Bounds on the magnetization curve of the spin-1 Heisenberg antiferromagnet on the pendant-spin body-centred cubic lattice, J = (1, 1)

Spins 1 sit on the infinite body-centred cubic lattice with one extra site hanging from every site. Its 3D cell has two sites (A, B), and A(1,0,0) is A shifted by (1,0,0) cells. Each cell's five bonds form two symmetry classes:
class 1, J₁ = 1: A–A(1,0,0), A–A(0,1,0), A–A(0,0,1), A–A(1,1,1) (making a connected net)
class 2, J₂ = 1: A–B (to the pendant sites, making dimers)
H = Σ J Sᵢ·Sⱼ − h Σ Sᶻᵢ counts each bond once, with ħ = 1. Bound the ground-state energy per site e at every h ≥ 0, and the field h* at which all spins become polarized.

Decimal bounds and ranges are rounded outwards (lower ends down, upper ends up). Gaps come from the rounded bounds.

Let c₁, c₂ be the mean of ⟨S·S⟩ over each class, and m that of ⟨Sᶻ⟩, which by site letter is m = (1/2)m(A) + (1/2)m(B). Then e = 2c₁ + (1/2)c₂ − hm. A piece with total spin T has Tᶻ ≤ T, so any rising line under its levels, plotted against T, is an operator inequality in Tᶻ. Averaged over the piece's symmetry copies, it holds for these means in any state. S₁, S₂, … are a piece's spins as listed, and a sum of spins shares its letter with its quantum number.

The bond A–A(1,0,0) has levels −2, −1, 1 at T = 0, 1, 2, so c₁ ≥ max[−2, 2m(A) − 2, 4m(A) − 3].
The bond A–B likewise gives c₂ ≥ max[−2, m(A) + m(B) − 2, 2m(A) + 2m(B) − 3].
(a) On the complete bipartite graph of 2 + 4 sites {A, A(1,1,0), A(1,0,0), A(0,1,0), A(0,0,−1), A(1,1,1)}, K = S₁+S₂, L = S₃+S₄+S₅+S₆ and T = K+L give K·L = (1/2)T(T+1) − (1/2)L(L+1) − (1/2)K(K+1). Its lowest level for each T is −6, −8, −10, −7, −3, 2, 8 at T = 0, 1, 2, 3, 4, 5, 6, and Tᶻ averages to 6m(A). So
  8c₁ ≥ max[−10, 18m(A) − 16, 24m(A) − 19, 30m(A) − 23, 36m(A) − 28].
(b) On the eight-arm star {A, A(1,0,0), A(−1,0,0), A(0,1,0), A(0,−1,0), A(0,0,1), A(0,0,−1), A(1,1,1), A(−1,−1,−1)}, K = S₂+…+S₉ and T = S₁+K give S₁·K = (1/2)T(T+1) − (1/2)K(K+1) − 1. Its lowest level for each T is −2, −3, −4, −5, −6, −7, −8, −9, −1, 8 at T = 0, 1, 2, 3, 4, 5, 6, 7, 8, 9, and Tᶻ averages to 9m(A). So
  8c₁ ≥ max[−9, 72m(A) − 65, 81m(A) − 73].

Minimizing e under these, with c₁ ≤ 1, c₂ ≤ 1, |m(A)| ≤ 1 and |m(B)| ≤ 1, gives a broken line:
h | optimal c₁, c₂ | optimal m(A), m(B) | e ≥
0 to 1 | −9/8, −2 | 7/18, −7/18 | −13/4
1 to 2 | −9/8, −1 | 7/18, 11/18 | −11/4 − (1/2)h
2 to 11 | −9/8, −2/9 | 7/18, 1 | −85/36 − (25/36)h
11 to 14 | −7/8, 0 | 1/2, 1 | −7/4 − (3/4)h
14 to 18 | −1/2, 1/4 | 5/8, 1 | −7/8 − (13/16)h
above 18 | 1, 1 | 1, 1 | 5/2 − h
As e is concave in h, and its slope is at least −1, only the corners need proof, each by a positive combination of the inequalities. For example:
  h = 0: e = (1/2)c₂ + 2c₁ ≥ −1 − 9/4 = −13/4
  h = 11: e = (9/2)(−m(B)) + (1/2)(c₂ − 2m(A) − 2m(B)) + (1/2)(4c₁ − 9m(A)) ≥ −9/2 − 3/2 − 4 = −10
  h = 18: e = 8(−m(B)) + 2(c₁ − 4m(A)) + (1/2)(c₂ − 2m(A) − 2m(B)) ≥ −8 − 6 − 3/2 = −31/2

Trial states give upper bounds. In the cone state the spins have azimuth 0° at A, 180° at B, advancing by 180°, 180° and 180° per cell along the axes, and one polar angle θ. So e ≤ −(5/2) sin²θ + (5/2) cos²θ − h cos θ, which is least at cos θ = (1/10)h, up to 1.
State 1 has all spins up: c₁ = 1, c₂ = 1 and m = 1, so e ≤ 5/2 − h.

The pieces are added one at a time below. Gaps are relative to 2.500, the size of the trial energy at h = 0. The last column is what the inequalities allow once e is at most the trial energy, before that is rounded.
h | e ≥ from bonds | with (a) | with (b) | e ≤ | gap | m over its saturated value
0 | −5.000 | −3.500 | −3.250 | −2.500 (cone) | 30% | ≤ 0.63
5 | −7.000 | −6.000 | −5.834 | −3.750 (cone) | 83% | 0.12 to 0.91
10 | −9.500 | −9.334 | −9.306 | −7.500 (state 1) | 72% | 0.47 to 1.00
15 | −13.250 | −13.063 | −13.063 | −12.500 (state 1) | 23% | 0.67 to 1.00

Above h = 18 the lower bound equals the polarized state's energy, so h* ≤ 18. The cone is lower than that state up to h = 10. Small tilts εu, with u = 1, 0 on A, B and reversed with each step along the first, second or third axis, do better. As Σ(uᵢ − uⱼ)² is 16 and 1 by class, they change a cell's energy by ε²/2 times hΣSᵢuᵢ² − ΣJSᵢSⱼ(uᵢ − uⱼ)² = h − 17, which is negative for h < 17. So 17.000 ≤ h* ≤ 18.000.